²²Na in the d5/2–s1/2–d3/2 shell model with a contact force, spin 3

²²Na is modelled as three protons and three neutrons outside an inert ¹⁶O core, in the finite basis of the orbits 0d5/2, 1s1/2 and 0d3/2 at ε = 0, 0.9 and 5.1 MeV. They interact only through the contact force −C b³ δ(r₁ − r₂), for oscillator orbitals of length b, with C = 120 MeV for pairs of isospin 0 and 80 MeV for isospin 1. Bound E, the lowest of the 1,164 levels with spin I = 3.

Bounds are rounded outwards (lower ones down, upper ones up). Gaps come from the printed numbers, and each set of other percentages is rounded to sum to 100%, counting any unlisted rest.

Diagonal elements of the interaction V, in MeV:
d5/2–d5/2, J = 0…5: −4.00, −3.26, −0.91, −1.83, −0.38, −2.86
d5/2–s1/2, J = 2, 3: −0.95, −2.38 (T = 0) and −0.95, 0 (T = 1)
d5/2–d3/2, J = 1…4: −7.20, −2.86, −1.49, −2.86 (T = 0) and 0, −0.46, 0, −1.52 (T = 1)
s1/2–s1/2, J = 0, 1: −3.25, −4.88
s1/2–d3/2, J = 1, 2: −2.38, −1.43 (T = 0) and 0, −0.63 (T = 1)
d3/2–d3/2, J = 0…3: −2.67, −2.40, −0.53, −2.40
Between J = 0 pairs in d5/2, s1/2, d3/2, V ≈ [−4.00, −1.37, −3.27; −1.37, −3.25, −1.12; −3.27, −1.12, −2.67].

Average over all determinants of protons (d5/2)³, neutrons (d5/2)³. Pair counts times means of the unrounded V, isospin 0 then 1, are 5.25·(−2.571) + 9.75·(−0.800) for d5/2–d5/2. With Σε = 0, this centroid, taken without regard to spin, is −21.30.

H is the sum over 15 pairs of V + (ε₁ + ε₂)/5, whose lowest eigenvalues, with their (J, T), are at least −10.417 (1, 0), −6.785 (0, 1), −4.143 (3, 0) and −3.528 (2, 0). So E ≥ 15·(−10.417) ≥ −156.26. By Yang's bound one pair state holds at most 6·20/(2·24) = 5/2 pairs, so filling the multiplets gives E ≥ (15/2)·(−10.417) + (15/2)·(−6.785) ≥ −129.02.

Minimizing ⟨H⟩ over two-body density matrices that obey necessary conditions gives a lower bound. Coupled to good angular momentum, the matrix has 63 entries, with ⟨I²⟩ = 12 (which fixes the spin only on average). D, Q and G require ⟨O†O⟩ ≥ 0 for O = aa, a†a† and a†a, and T1 and T2 require ⟨O†O + OO†⟩ ≥ 0 for a†a†a† and a†a†a, in blocks labelled by the rank and isospin of O. Where a row's optimum clearly violates a block not yet imposed, one is named.
conditions | blocks, largest size | E ≥ | gap | violated eigenvalue | time
D | 10, 5 | −119.84 | 560% | G(0, 1): −1.6 | 30 ms
DQ | 20, 5 | −119.84 | 560% | G(0, 1): −1.6 | 50 ms
DG | 22, 8 | −49.59 | 89% | T2(5/2, 1/2): −0.13 | 80 ms
DQG | 32, 8 | −49.59 | 89% | T2(5/2, 1/2): −0.13 | 90 ms
+T1 | 45, 22 | −49.59 | 89% | T2(5/2, 1/2): −0.13 | 0.2 s
+T2 | 60, 66 | −44.94 | 58% | – | 0.8 s
From above, diagonalization (3,968 states, 0.2 s) gives −36.23. So −44.94 ≤ E ≤ −36.23 MeV, with the lower bound from the +T2 row, whose own certificate isn't printed. Gaps to that upper bound are shares of 14.93 MeV, the trial state's gain below the centroid.

In the trial state, the DQG certificate's squares make up its gap of 13.36 MeV (G 76%, D 24%). Of its 12 G blocks, these matter most. Listed, from unrounded values, are the lowest eigenvalue at the DQ optimum, the MeV lost if the block is dropped, its squares' value in the trial state, and the main transitions in its leading square.
block | eigenvalue | loss | value | transitions
(0, 1) | −1.59 | 14 | 0.43 | 49% d5/2→d5/2, 37% d3/2→d3/2, 14% s1/2→s1/2
(1, 0) | −0.29 | 7.0 | 1.22 | 51% d3/2→d5/2, 22% d3/2→d3/2, 13% s1/2→s1/2
(2, 0) | −0.86 | 4.9 | 2.04 | 34% d3/2→s1/2, 30% s1/2→d5/2, 25% d5/2→s1/2
(3, 0) | −0.44 | 4.4 | 1.93 | 46% d3/2→d5/2, 27% d5/2→d5/2, 21% d3/2→d3/2
(1, 1) | −0.29 | 3.3 | 3.28 | 38% d3/2→d5/2, 22% d5/2→d5/2, 18% s1/2→s1/2
(2, 1) | −0.86 | 1.3 | 1.30 | 29% d5/2→d5/2, 22% d3/2→d3/2, 21% d3/2→d5/2

The orbits' occupations (uncertified), and the number of pairs in the fullest J = 0 isotriplet:
optimum | d5/2 | s1/2 | d3/2 | pairs
DQ | 3.30 | 1.59 | 1.11 | <0.001
DQG | 3.61 | 1.27 | 1.13 | 1.17
+T1 | 3.61 | 1.27 | 1.13 | 1.17
+T2 | 3.79 | 1.33 | 0.88 | 1.21
diagonalization | 3.59 | 1.44 | 0.97 | 0.77

The lowest level of each of these spins, with the same H, has these two lower bounds and upper bound:
I | DQG | +T2 | E ≤
0 | −51.33 | −46.43 | −38.25
1 | −51.10 | −46.57 | −40.78
2 | −50.52 | −45.96 | −35.84
3 | −49.59 | −44.94 | −36.23
4 | −48.31 | −43.46 | −33.36
5 | −46.66 | −41.42 | −35.41
6 | −44.64 | −38.74 | −30.74
These figures can't order I = 0, 2, 3, 4 or 5 against I = 1. Above the I = 1 level, I = 6 lies at 2.04 to 15.83 MeV. A mixture of the I = 1 and 5 trial states has the same ⟨I²⟩ as I = 3 and an energy of at most −38.86, so no further positivity condition could lift that spin's bound above that energy.